Density-matrix conditions for a seven-site piece of the triangular lattice in the Hubbard model

The sites, with one orbital each, lie on a triangular grid:

   1       2   3
 4   5   6
           7

The seven nearest-neighbour bonds are 2–3, 4–5–6–7, 1–4, 1–5 and 2–6. The Hamiltonian is H = −t Σ hᵢⱼ + Σ εᵢnᵢ + U Σ nᵢ↑nᵢ↓, where hᵢⱼ = Σσ (c†ᵢσ cⱼσ + h.c.) hops along a bond. Here t = 1 and U = 3, so energies are in units of t. The site energy εᵢ is −3 on sites 1 and 4, and 0 elsewhere.

We bound E₀, the lowest energy of this finite lattice model with six electrons and any spin, by minimizing ⟨H⟩ under conditions that every two-electron density matrix obeys. The dual solutions are verified in interval arithmetic.

Bounds are rounded outwards (lower ones down, upper ones up). Gaps, gains and their percentages come from the printed numbers.

The one-electron levels are −4.473, −2, −1.770, −0.713, 0.224, 0.834 and 1.898, so six free electrons close a shell below a gap of 1.057. The best determinant found, which breaks spin symmetry with |n↑ − n↓| up to 0.59, gives E₀ ≤ −11.361 and a Lanczos vector of spin 1 over 1225 determinants gives E₀ ≤ −11.747, a correlation energy of 0.386.

Averaged over spin rotations and the symmetry (1↔4), the one- and two-electron density matrices have 437 distinct entries, which fix ⟨H⟩ and are tied by ⟨Σnᵢ⟩ = 6 and ⟨c†c(Σnᵢ − 6)⟩ = 0. Condition D asks for ⟨A†A⟩ ≥ 0 for every combination A of products cc, which gives blocks of 28 singlet and 21 triplet pairs. Alone, it lets all 15 electron pairs take the ground state of two electrons with the one-body terms divided by 5. That energy is at least −1.4530 for a singlet and −1.2947 for a triplet, so E₀ ≥ 15×(−1.4530) = −21.7950. This puts 4.61 electrons in one orbital.

Q does the same for c†c†, and G for c†c less a constant, with 49 charge and 49 spin operators. T1 and T2 ask for ⟨A†A + AA†⟩ ≥ 0 with A made of ccc or of c†cc, in which three-electron terms cancel; T2 has 343 spin-½ and 147 spin-3/2 operators. Symmetry splits the blocks further.

conditions | largest block | seconds | E₀ ≥ | gap/correlation energy
DQ | 22 | 0.1 | −12.443 | 180%
DG | 37 | 0.2 | −12.052 | 79%
DQG | 37 | 0.2 | −11.895 | 38%
DQG + T1 | 76 | 0.5 | −11.821 | 19%
DQG + T2 terms within a bond | 39 | 0.2 | −11.888 | 37%
DQG + T2 terms on any two sites | 99 | 0.4 | −11.846 | 26%
DQG + T1 + T2 | 234 | 4.0 | −11.768 | 5.4%

The optima found violate the missing conditions by these lowest eigenvalues, for A with a unit vector of coefficients over distinct products of spin orbitals.

optimum | Q (singlet, triplet) | G (charge, spin) | T1 (spin ½, 3/2) | T2 (spin ½, 3/2)
D | −1.9, −1.9 | −4.7, −9.2 | −2.0, −2.0 | −9.2, −9.2
DQ | imposed | −0.13, −0.17 | −0.075, −0.042 | −0.26, −0.22
DG | −0.10, −0.015 | imposed | −0.10, −0.027 | −0.15, −0.028
DQG | imposed | imposed | −0.019, −0.017 | −0.036, −0.024
DQG + T1 | imposed | imposed | imposed | −0.019, −0.016

A most violated T2 operator at the DQG optimum has 2%, 65% and 33% of its weight on one, two and three sites. Of the 0.127 that T1 and T2 gain together, T1 alone brings 58% and T2 within bonds 6%. Taking one block out of DQG lowers its unrounded bound by 0.295 for D's singlets, 0.172 for G's spin block, 0.134 for Q's singlets, 0.021 for G's charge block and 0.005 for D's triplets, and by under 0.001 for Q's triplets. Some of the uncertified optimal moments compare with the symmetry-averaged trial state's as follows.

moment | DQ | DQG | all five | trial state
⟨n₁⟩ | 1.152 | 1.280 | 1.311 | 1.315
⟨n₂⟩ | 0.791 | 0.718 | 0.698 | 0.698
⟨n₃⟩ | 0.780 | 0.707 | 0.690 | 0.697
⟨n₅⟩ | 0.583 | 0.537 | 0.518 | 0.510
⟨n₆⟩ | 0.830 | 0.796 | 0.800 | 0.801
⟨n₁↑n₁↓⟩ | 0.175 | 0.297 | 0.328 | 0.333
⟨n₂↑n₂↓⟩ | 0.035 | 0.054 | 0.061 | 0.063
⟨n₃↑n₃↓⟩ | 0.016 | 0.018 | 0.022 | 0.023
⟨n₅↑n₅↓⟩ | 0.006 | 0.025 | 0.031 | 0.033
⟨n₆↑n₆↓⟩ | 0.044 | 0.089 | 0.098 | 0.101
⟨h₁₄⟩ | 0.861 | 0.670 | 0.629 | 0.631
⟨h₁₅⟩ | 0.931 | 0.952 | 0.960 | 0.963
⟨h₂₃⟩ | 1.286 | 1.123 | 1.112 | 1.117
⟨h₂₆⟩ | 0.925 | 1.008 | 1.011 | 1.013
⟨h₅₆⟩ | 0.747 | 0.739 | 0.721 | 0.707
⟨S₁·S₄⟩ | −0.216 | 0.030 | 0.078 | 0.080
⟨S₁·S₅⟩ | −0.281 | −0.155 | −0.143 | −0.141
⟨S₂·S₃⟩ | −0.473 | −0.187 | −0.163 | −0.165
⟨S₂·S₆⟩ | −0.226 | −0.152 | −0.140 | −0.138
natural occupation 2 | 1.922 | 1.908 | 1.897 | 1.900
natural occupation 3 | 1.212 | 0.996 | 0.997 | 1.000
natural occupation 4 | 0.721 | 0.945 | 0.981 | 0.982
natural occupation 5 | 0.078 | 0.090 | 0.081 | 0.072

As U varies, the first three rungs give these lower bounds.

U | best determinant | trial spin | E₀ ≤ | DQ | DG | DQG | last gap/correlation energy
−4 | −25.89069 | 0 | −26.17265 | −66.724 | −26.17647 | −26.17361 | 0.34%
1 | −14.37778 | 0 | −14.41742 | −14.457 | −14.42136 | −14.41791 | 1.2%
2 | −12.561 | 1 | −12.746 | −13.080 | −12.924 | −12.808 | 34%
4 | −10.337 | 1 | −10.933 | −12.094 | −11.423 | −11.220 | 48%
8 | −8.586 | 0 | −9.472 | −11.522 | −10.288 | −10.129 | 74%
16 | −8.151 | 0 | −8.739 | −11.173 | −9.811 | −9.611 | 148%